Cutting a C₂₁H₁₅ radical with four hexagons into fragments: lower bounds in the Hubbard model

The molecule is C₂₁H₁₅, with the SMILES [CH2]c1ccccc1-c1cccc2cc3ccccc3cc12. Its 21 carbons, numbered in that order, have one π orbital each, and the 24 bonds are 1–2–…–21, 2–7, 8–21, 12–21 and 14–19. The Hamiltonian is H = −t Σ hᵢⱼ + U Σ nᵢ↑nᵢ↓, where hᵢⱼ = Σσ (c†ᵢσ cⱼσ + h.c.) hops along a bond. Here t = 1 and U = 8, so energies are in units of t.

We bound E₀, the lowest energy of this finite lattice model with 21 π electrons, using interacting pieces of at most six atoms.

Bounds are rounded outwards (lower ones down, upper ones up). Gaps and percentages come from the printed numbers.

From above, the best determinant found gives −5.871 and a matrix-product state of bond dimension 300 gives E₀ ≤ −7.553, with a hopping energy of −14.4. For a lower bound, put xᵢ = nᵢ − 1 and qᵢ = xᵢ²/2. Since Σxᵢ = 0, the on-site terms equal 8Σqᵢ. If H is cut into pieces, E₀ is at least the sum of their lowest eigenvalues, each taken over all electron numbers N and spins S (Anderson's bound).

Start with the stars (an atom and its neighbours). A piece that lies inside a larger one is dropped. Each term is shared equally among those of the 20 pieces that contain it. Like pieces share a row.

piece | how many | N, S | energy ≥
−h₁₂ − (1/2)(h₂₃ + h₂₇) + 8q₁ + (8/3)(q₂ + q₃) + 2q₇ | 1 | 4, 1 | −0.9238
−(1/2)(h₂₃ + h₃₄) + (8/3)(q₂ + q₃ + q₄) | 6 | 3, 1/2 | −0.4988
−(1/2)(h₂₇ + h₆₇ + h₇₈) + (8/3)(q₂ + q₆) + 2(q₇ + q₈) | 4 | 4, 1 | −0.7546
−(1/2)(h₅₆ + h₆₇) + (8/3)(q₅ + q₆) + 2q₇ | 5 | 3, 1/2 | −0.5282
−(1/2)(h₇₈ + h₈₉ + h₈,₂₁) + 2(q₇ + q₈ + q₂₁) + (8/3)q₉ | 2 | 4, 1 | −0.7844
−(1/2)(h₁₂,₁₃ + h₁₃,₁₄) + 2(q₁₂ + q₁₄) + (8/3)q₁₃ | 2 | 3, 1/2 | −0.5567

So E₀ ≥ −0.9238 − 6×0.4988 − 4×0.7546 − 5×0.5282 − 2×0.7844 − 2×0.5567 = −12.2582. The pieces' ground states disagree: ⟨h₂₃⟩ is 0.60 in {1, 2, 3, 7} but 0.89 in {2, 3, 4} (the trial state has 0.54), and ⟨q₇⟩ is 0.032 in {1, 2, 3, 7} but 0.109 in {2, 6, 7, 8} (the trial state has 0.047). Moving a little of a term to the piece where it contributes the higher energy raises the sum.

The next table tunes the shares, then adds a free-electron piece that spans the whole graph (its minimum is −Σ|one-electron levels|), and then lets overlapping pieces trade terms Sᵢ·Sⱼ, xᵢxⱼ and longer hops that cancel in the sum. A linking piece is a bond that those rings miss, with its neighbours if that makes at most six.

pieces | how many | atoms in each | equal | tuned | free piece | trades | gap/hopping energy | seconds
bonds | 24 | 2 | −22.02 | −21.79 | −19.60 | −19.60 | 84% | 2.9
stars | 20 | 3–4 | −12.26 | −9.61 | −9.61 | −9.54 | 14% | 3.9
connected triples | 34 | 3 | −13.61 | −11.42 | −11.42 | −11.36 | 26% | 6.4
hexagons with linking pieces | 6 | 4–6 | −10.09 | −9.20 | −9.20 | −9.09 | 11% | 14
connected sets of four | 55 | 4 | −13.17 | −9.21 | −9.21 | −8.89 | 9.3% | 77
bonds with all their neighbours | 23 | 4–6 | −11.60 | −8.75 | −8.75 | −8.50 | 6.6% | 45

For the bonds with all their neighbours, the three steps remove 70%, 0% and 6% of the equal shares' gap. The connected sets of four end above the hexagons with linking pieces, although the latter have up to six atoms.

Here is a whole certificate on the hexagons with linking pieces, with the shares from the column “tuned” rounded. A piece's slack is its mean in the trial state less its bound.

piece | copies | N, S | energy ≥ | slack
−h₁₂ − 0.6(h₂₃ + h₂₇) + 8q₁ + 8.2q₂ + 0.8q₃ − 0.1q₇ | 1 | 4, 1 | −0.789 | 0.089
−0.4h₂₃ − (h₃₄ + h₄₅ + h₅₆) − 0.5h₆₇ − 0.1(q₂ + q₇) + 7.2q₃ + 8(q₄ + q₅) + 7q₆ | 1 | 6, 0 | −1.409 | 0.067
−0.4h₂₇ − 0.5(h₆₇ + h₈₉) − h₇₈ − 0.8h₈,₂₁ − 0.1q₂ + q₆ + 8.2q₇ + 8.3q₈ + 0.4q₉ + 1.4q₂₁ | 1 | 5, 1/2 or 7, 1/2 | −1.120 | 0.295
−0.5(h₈₉ + h₁₂,₂₁) − 0.2h₈,₂₁ − (h₉,₁₀ + h₁₀,₁₁ + h₁₁,₁₂) − 0.3q₈ + 7.6q₉ + 8(q₁₀ + q₁₁) + 4.3q₁₂ + 2.9q₂₁ | 1 | 6, 0 | −1.597 | 0.290
−(h₁₂,₁₃ + h₁₃,₁₄ + h₁₉,₂₀ + h₂₀,₂₁) − 0.5h₁₂,₂₁ − 0.4h₁₄,₁₉ + 3.7(q₁₂ + q₁₉ + q₂₁) + 8(q₁₃ + q₂₀) + 3.8q₁₄ | 1 | 6, 0 | −2.155 | 0.564
−(h₁₄,₁₅ + h₁₅,₁₆ + h₁₆,₁₇ + h₁₇,₁₈ + h₁₈,₁₉) − 0.6h₁₄,₁₉ + 4.2q₁₄ + 8(q₁₅ + q₁₆ + q₁₇ + q₁₈) + 4.3q₁₉ | 1 | 6, 0 | −2.154 | 0.366

So E₀ ≥ −0.789 − 1.409 − 1.120 − 1.597 − 2.155 − 2.154 = −9.224. The slacks add up to 1.671, which is this certificate's gap, and 34% of that lies in the piece on {12, 13, 14, 19, 20, 21}. The best entry in the table of all the cuts gives −8.50 ≤ E₀ ≤ −7.553.